The magnetization curve of the spin-(½, 3/2, 3/2, ½) Heisenberg chain of linked tetrahedra

Each cell n ∈ ℤ has spins aₙ, bₙ, cₙ and dₙ of lengths ½, 3/2, 3/2 and ½ (ħ = 1), and

H = H₀ − h Sᶻ_total, with H₀ = Σₙ [aₙ·bₙ + aₙ·cₙ + aₙ·dₙ + bₙ·cₙ + bₙ·dₙ + cₙ·dₙ − 1.5 dₙ·aₙ₊₁].

Bound M, the ground state's Sᶻ per cell, for h ≥ 0.

Bounds on energies, M and h are rounded outwards (lower ones down, upper ones up).

Let e(h) be the ground-state energy per cell. At h = 2, the translates of

K = a₁·b₁ + a₁·c₁ + a₁·d₁ + b₁·c₁ + b₁·d₁ + c₁·d₁ − 1.5 d₁·a₂ − 2 aᶻ₁ − 2 bᶻ₁ − 2 cᶻ₁ − 2 dᶻ₁

add up to H. The lowest sectors of K begin at −5.757 for total Sᶻ = ½ (26 states), −5.875 for 3/2 (20), −5.875 for 5/2 (12) and −4.875 for 7/2 (5). So e(2) ≥ −5.875.

Below, L ≤ e comes in the same way from clusters of up to seven spins, with the best added operator that cancels between translates. A matrix-product state with ⟨H₀⟩ ≤ ε and magnetization m (both rounded safely) gives e ≤ U = ε − hm, rounded up. Reversing all spins shows that M ≥ 0 for h > 0. A ground state at h is a trial state at h′, so (h′ − h)M ≤ U(h) − L(h′), and the best h′ on each side gives the last column. A cluster certificate proves M = 4 for h > 4.001.

h | ε | m | U | L | proved M
0 | −4.6471 | 0 | −4.6471 | −4.715 | within ±0.17
0.4 | −4.6471 | 0 | −4.6471 | −4.719 | 0 to 0.33
0.8 | −4.325 | 0.512 | −4.7346 | −4.776 | 0.03 to 0.86
1.2 | −3.87499 | 1 | −5.07499 | −5.07501 | 0.74 to 1.01
1.6 | −3.87499 | 1 | −5.47499 | −5.47501 | 0.99995 to 1.00003
2 | −3.87499 | 1 | −5.87499 | −5.875 | 0.99 to 2.01
2.4 | −1.87499 | 2 | −6.67499 | −6.67501 | 1.99997 to 2.00005
2.8 | −1.87499 | 2 | −7.47499 | −7.47501 | 1.99 to 2.51
3.2 | 1.12501 | 3 | −8.47499 | −8.47501 | 2.49 to 3.01
3.6 | 1.12501 | 3 | −9.67499 | −9.67501 | 2.99995 to 3.00005
4 | 1.12501 | 3 | −10.87499 | −10.87501 | 2.99 to 4
4.4 | 5.125 | 4 | −12.475 | −12.475 | 4

The trial states stay at m ≈ 0 from h = 0 to 0.4, but with U − L up to 0.0719 there, M is held only loosely. The trial state at h = 0 has, averaged over n, ⟨aₙ·bₙ⟩ = −1.165, ⟨aₙ·cₙ⟩ = 0.583, ⟨aₙ·dₙ⟩ = −0.110, ⟨bₙ·cₙ⟩ = −3.128, ⟨bₙ·dₙ⟩ = 0.583, ⟨cₙ·dₙ⟩ = −1.165 and ⟨dₙ·aₙ₊₁⟩ = 0.163.

The trial energy −3.87499 − h exceeds L(1.2) by at most 0.00002 and L(2) by at most 0.00001, so 1 − 0.00002/(h − 1.2) ≤ M ≤ 1 + 0.00001/(2 − h) in between. For 1.4 ≤ h ≤ 1.8, this keeps M within 0.99990 to 1.00005, where 1 is 1/4 of saturation. The trial state at h = 1.2 has, averaged over n, ⟨aᶻₙ⟩ = 0.500, ⟨bᶻₙ⟩ = 0.000, ⟨cᶻₙ⟩ = 0.000, ⟨dᶻₙ⟩ = 0.500, ⟨aₙ·bₙ⟩ = 0.000, ⟨aₙ·cₙ⟩ = 0.000, ⟨aₙ·dₙ⟩ = 0.250, ⟨bₙ·cₙ⟩ = −3.750, ⟨bₙ·dₙ⟩ = 0.000, ⟨cₙ·dₙ⟩ = 0.000 and ⟨dₙ·aₙ₊₁⟩ = 0.250.

The trial energy −1.87499 − 2h exceeds L(2) by at most 0.00001 and L(2.8) by at most 0.00002, so 2 − 0.00001/(h − 2) ≤ M ≤ 2 + 0.00002/(2.8 − h) in between. For 2.5 ≤ h ≤ 2.7, this keeps M within 1.99998 to 2.00020, where 2 is 1/2 of saturation. The trial state at h = 2.4 has, averaged over n, ⟨aᶻₙ⟩ = 0.500, ⟨bᶻₙ⟩ = 0.500, ⟨cᶻₙ⟩ = 0.500, ⟨dᶻₙ⟩ = 0.500, ⟨aₙ·bₙ⟩ = 0.250, ⟨aₙ·cₙ⟩ = 0.250, ⟨aₙ·dₙ⟩ = 0.250, ⟨bₙ·cₙ⟩ = −2.750, ⟨bₙ·dₙ⟩ = 0.250, ⟨cₙ·dₙ⟩ = 0.250 and ⟨dₙ·aₙ₊₁⟩ = 0.250.

The trial energy 1.12501 − 3h exceeds L(3.2) by at most 0.00002 and L(4) by at most 0.00002, so 3 − 0.00002/(h − 3.2) ≤ M ≤ 3 + 0.00002/(4 − h) in between. For 3.4 ≤ h ≤ 3.8, this keeps M within 2.99990 to 3.00010, where 3 is 3/4 of saturation. The trial state at h = 3.2 has, averaged over n, ⟨aᶻₙ⟩ = 0.500, ⟨bᶻₙ⟩ = 1.000, ⟨cᶻₙ⟩ = 1.000, ⟨dᶻₙ⟩ = 0.500, ⟨aₙ·bₙ⟩ = 0.500, ⟨aₙ·cₙ⟩ = 0.500, ⟨aₙ·dₙ⟩ = 0.250, ⟨bₙ·cₙ⟩ = −0.750, ⟨bₙ·dₙ⟩ = 0.500, ⟨cₙ·dₙ⟩ = 0.500 and ⟨dₙ·aₙ₊₁⟩ = 0.250.

At h = 1.6, the rows 1.2 and 2 give (−5.07501 + 5.47499)/0.4 ≤ M ≤ (−5.47499 + 5.875)/0.4.

The rounded table can't prove an exactly flat plateau, but it limits how wide one can be. A state of magnetization M has ⟨H₀⟩ ≥ L + hM for every row of the first table. To be a ground state it must lie at or below every trial energy, which is possible only between the fields listed here for chosen values of M, and in any case not beyond the saturation bound 4.001.

M | ⟨H₀⟩ ≥ | lowest h | highest h
0 | −4.715 | 0 | (−4.325 + 4.715)/0.512 ≤ 0.77
1 | −3.875 | (−3.875 + 4.325)/(1 − 0.512) ≥ 0.92 | (−1.87499 + 3.875)/(2 − 1) ≤ 2.01
2 | −1.875 | (−1.875 + 3.87499)/(2 − 1) ≥ 1.99 | (1.12501 + 1.875)/(3 − 2) ≤ 3.01
3 | 1.12499 | (1.12499 + 1.87499)/(3 − 2) ≥ 2.99 | (5.125 − 1.12499)/(4 − 3) ≤ 4.01